Adsorbed layer on the two-sublattice honeycomb lattice, with V₁, W₁, W₂, ε_A and ε_B

The infinite two-sublattice honeycomb lattice consists of the integer points (x, y) with x − y ≡ 1 (type A) or 2 (type B) mod 3, with metric R² = x² + xy + y². Each site has an occupation n = 0 or 1, and H = Σ V nᵢnⱼ + Σ W nᵢnⱼnₖ, counting each pair once, with couplings labelled by symmetry class. A particle also costs ε_A on type A and ε_B on type B. The particles model adatoms on the fcc (A) and hcp (B) hollows of a (111) face, ignoring any lower symmetry of the substrate. W₁ acts on every image of the triangle (1,0), (0,1), (0,2) (3/2 per site). W₂ acts on every image of the triangle (1,0), (2,0), (0,1) (3/2 per site).

class | R² | example | pairs per site
1 | 1 | (1,0) to (0,1), A–B | 3/2

Bound the least energy per site E₀ at each coverage θ from 0 to 1, for (V₁, W₁, W₂, ε_A, ε_B) = (3, 1, 1, 3, 0), (6, −1, 3, 0, 4), (12, −1, 2, 0, 0), (3, −1, 1, 1, 0) and (5, 2, 1, 0, 3).

With spatial averages θ = ⟨n⟩, P = ⟨nᵢnⱼ⟩ and T = ⟨nᵢnⱼnₖ⟩, the energy per site is E = (3/2)V₁P₁ + (3/2)W₁T₁ + (3/2)W₂T₂ + (1/2)ε_A θ_A + (1/2)ε_B θ_B. An inequality that holds in every state of a small cluster can be averaged over all the cluster's symmetry images. That makes it a linear constraint on these moments in any configuration, periodic or not. Below, a, b, c, … are the values on a cluster's sites, in order, and brackets give the classes of their pairs. Coexisting domains of two structures attain the chord between their points (θ, E). Kanamori's method proves a chord to be E₀ by writing E minus the chord as a sum of nonnegative terms. Overall θ = (θ_A + θ_B)/2.

For (3, 1, 1, 3, 0), E = (3/2)θ_A + (9/2)P₁ + (3/2)T₁ + (3/2)T₂. A search of periodic cells suggests these structures, with moments (θ_A, θ_B, P₁, T₁, T₂):
I: the empty lattice; (0, 0, 0, 0, 0); θ = 0, E = 0
II: vacancies on type A and particles on type B; (0, 1, 0, 0, 0); θ = 1/2, E = 0
III: vacancies only at (1,0), (0,2), with periods (3,0), (0,3) (6-site √3×√3 cell); (1/3, 1, 1/3, 0, 1/3); θ = 2/3, E = 5/2
IV: vacancies only at (1,0), with periods (3,0), (0,3) (6-site √3×√3 cell); (2/3, 1, 2/3, 1/3, 2/3); θ = 5/6, E = 11/2
V: the full lattice; (1, 1, 1, 1, 1); θ = 1, E = 9

Chord I–II is exact, as E = (3/2)θ_A + (9/2)P₁ + (3/2)T₁ + (3/2)T₂ ≥ 0.
On the pair a (1,0), b (0,1) [types AB; in class 1], L₁ = ⟨(1−a)(1−b)⟩ = 1 − θ_A − θ_B + P₁ ≥ 0.
On the triangle a (1,0), b (2,0), c (0,1) [types ABB; ab, ac in class 1; abc in T₂], L₂ = ⟨a(1−b)(1−c)⟩ = θ_A − 2P₁ + T₂ ≥ 0.
Chord II–III is exact, as E − (15θ − 15/2) = (15/2)L₁ + (3/2)L₂ + (3/2)T₁ ≥ 0.
On the centred triangle a (1,0), b (−1,1), c (0,1), d (0,2) [types AABA; ac, bc, cd in class 1; abc, acd, bcd in T₁], L₃ = ⟨abcd + c(1−a)(1−b)(1−d)⟩ = θ_B − 3P₁ + 3T₁ ≥ 0.
Chord III–IV is exact, as E − (18θ − 19/2) = 9L₁ + (3/2)L₂ + (1/2)L₃ + (1/2)(1 − θ_B) ≥ 0.
On (1,0), (0,1), (0,2) [types ABA; ab, bc in class 1; abc in T₁], L₄ = ⟨b(1−a)(1−c)⟩ = θ_B − 2P₁ + T₁ ≥ 0.
Chord IV–V is exact, as E − (21θ − 12) = (21/2)L₁ + (3/2)L₂ + (3/2)L₄ + (3/2)(1 − θ_B) ≥ 0.

So at chemical potential μ the ground state has θ = 1/2 for 0 < μ < 15, θ = 2/3 for 15 < μ < 18 and θ = 5/6 for 18 < μ < 21. A linear program at fixed θ also bounds E₀, starting from the range that the one-site moments leave each term alone (Fréchet's inequalities). At the θ of II, III and IV these already give E₀ ≥ 0, 5/2 and 11/2, which they attain. The L add nothing there.

For (6, −1, 3, 0, 4), E = 2θ_B + 9P₁ − (3/2)T₁ + (9/2)T₂. The candidates are:
I: θ = 0, E = 0
VI: particles on type A and vacancies on type B; (1, 0, 0, 0, 0); θ = 1/2, E = 0
VII: vacancies only at (2,0), (0,1), with periods (3,0), (0,3) (6-site √3×√3 cell); (1, 1/3, 1/3, 1/3, 0); θ = 2/3, E = 19/6
VIII: vacancies only at (0,1), with periods (3,0), (0,3) (6-site √3×√3 cell); (1, 2/3, 2/3, 2/3, 1/3); θ = 5/6, E = 47/6
V: θ = 1, E = 14

On the sites of L₄, ⟨ab(1−c) + bc(1−a)⟩ = 2P₁ − 2T₁, so L₅ = P₁ − T₁ ≥ 0.
Chord I–VI is exact, as E = (3/2)L₅ + 2θ_B + (15/2)P₁ + (9/2)T₂ ≥ 0.
Chord VI–VII is exact, as E − (19θ − 19/2) = (15/2)L₁ + (3/2)L₅ + 2(1 − θ_A) + (9/2)T₂ ≥ 0.
On the centred triangle a (1,−1), b (1,0), c (2,0), d (0,1) [types BABB; ab, bc, bd in class 1; abc, abd, bcd in T₂], L₆ = ⟨abcd + b(1−a)(1−c)(1−d)⟩ = θ_A − 3P₁ + 3T₂ ≥ 0.
Chord VII–VIII is exact, as E − (28θ − 31/2) = 12L₁ + (3/2)L₅ + (3/2)L₆ + (7/2)(1 − θ_A) ≥ 0.
Chord VIII–V is exact, as E − (37θ − 23) = (33/2)L₁ + (9/2)L₂ + (3/2)L₅ + (13/2)(1 − θ_A) ≥ 0.
So θ = 1/2 for 0 < μ < 19, θ = 2/3 for 19 < μ < 28 and θ = 5/6 for 28 < μ < 37.

For (12, −1, 2, 0, 0), E = 18P₁ − (3/2)T₁ + 3T₂. The candidates are:
I: θ = 0, E = 0
II: θ = 1/2, E = 0
VII: θ = 2/3, E = 11/2
VIII: θ = 5/6, E = 12
V: θ = 1, E = 39/2

Chord I–II is exact, as E = (3/2)L₅ + (33/2)P₁ + 3T₂ ≥ 0.
Chord II–VII is exact, as E − (33θ − 33/2) = (33/2)L₁ + (3/2)L₅ + 3T₂ ≥ 0.
Chord VII–VIII is exact, as E − (39θ − 41/2) = (39/2)L₁ + (3/2)L₅ + L₆ + (1 − θ_A) ≥ 0.
Chord VIII–V is exact, as E − (45θ − 51/2) = (45/2)L₁ + 3L₂ + (3/2)L₅ + 3(1 − θ_A) ≥ 0.
So θ = 1/2 for 0 < μ < 33, θ = 2/3 for 33 < μ < 39 and θ = 5/6 for 39 < μ < 45. At θ = 1/2 the linear program's bound, with Fréchet's inequalities always kept, drops from 0 to −3/4 without L₅. No other single L matters there.

For (3, −1, 1, 1, 0), E = (1/2)θ_A + (9/2)P₁ − (3/2)T₁ + (3/2)T₂. The candidates are:
I: θ = 0, E = 0
II: θ = 1/2, E = 0
VIII: θ = 5/6, E = 3
V: θ = 1, E = 5

Chord I–II is exact, as E = (3/2)L₅ + (1/2)θ_A + 3P₁ + (3/2)T₂ ≥ 0.
Chord II–VIII is exact, as E − (9θ − 9/2) = (9/2)L₁ + (3/2)L₅ + (1/2)L₆ ≥ 0.
Chord VIII–V is exact, as E − (12θ − 7) = 6L₁ + (3/2)L₂ + (3/2)L₅ + (1 − θ_A) ≥ 0.
So θ = 1/2 for 0 < μ < 9 and θ = 5/6 for 9 < μ < 12. At θ = 1/2 the linear program's bound drops from 0 to −1/2 without L₅. No other single L matters there.

For (5, 2, 1, 0, 3), E = (3/2)θ_B + (15/2)P₁ + 3T₁ + (3/2)T₂. The candidates are:
I: θ = 0, E = 0
VI: θ = 1/2, E = 0
IX: vacancies only where 4x − y ≡ 1, 8, 11, 14, 20 mod 21 (14-site √7×√7 cell); (6/7, 3/7, 2/7, 1/7, 0); θ = 9/14, E = 45/14
X: vacancies only at (1,0), (1,2), with periods (2,2), (−2,4) (8-site 2×2 cell); (3/4, 3/4, 1/2, 1/4, 1/4); θ = 3/4, E = 6
V: θ = 1, E = 27/2

Chord I–VI is exact, as E = (3/2)θ_B + (15/2)P₁ + 3T₁ + (3/2)T₂ ≥ 0.
Chord VI–IX is exact, as E − ((45/2)θ − 45/4) = (45/4)L₁ + (3/4)L₃ + (3/4)L₄ + (3/2)T₂ ≥ 0.
Chord IX–X is exact, as E − (26θ − 27/2) = (27/2)L₁ + (1/2)L₃ + (3/2)L₄ + (1/2)L₆ ≥ 0.
Chord X–V is exact, as E − (30θ − 33/2) = (33/2)L₁ + (3/2)L₂ + 3L₄ ≥ 0.
So θ = 1/2 for 0 < μ < 45/2, θ = 9/14 for 45/2 < μ < 26 and θ = 3/4 for 26 < μ < 30.

The searches whose results were kept took 0.6 s.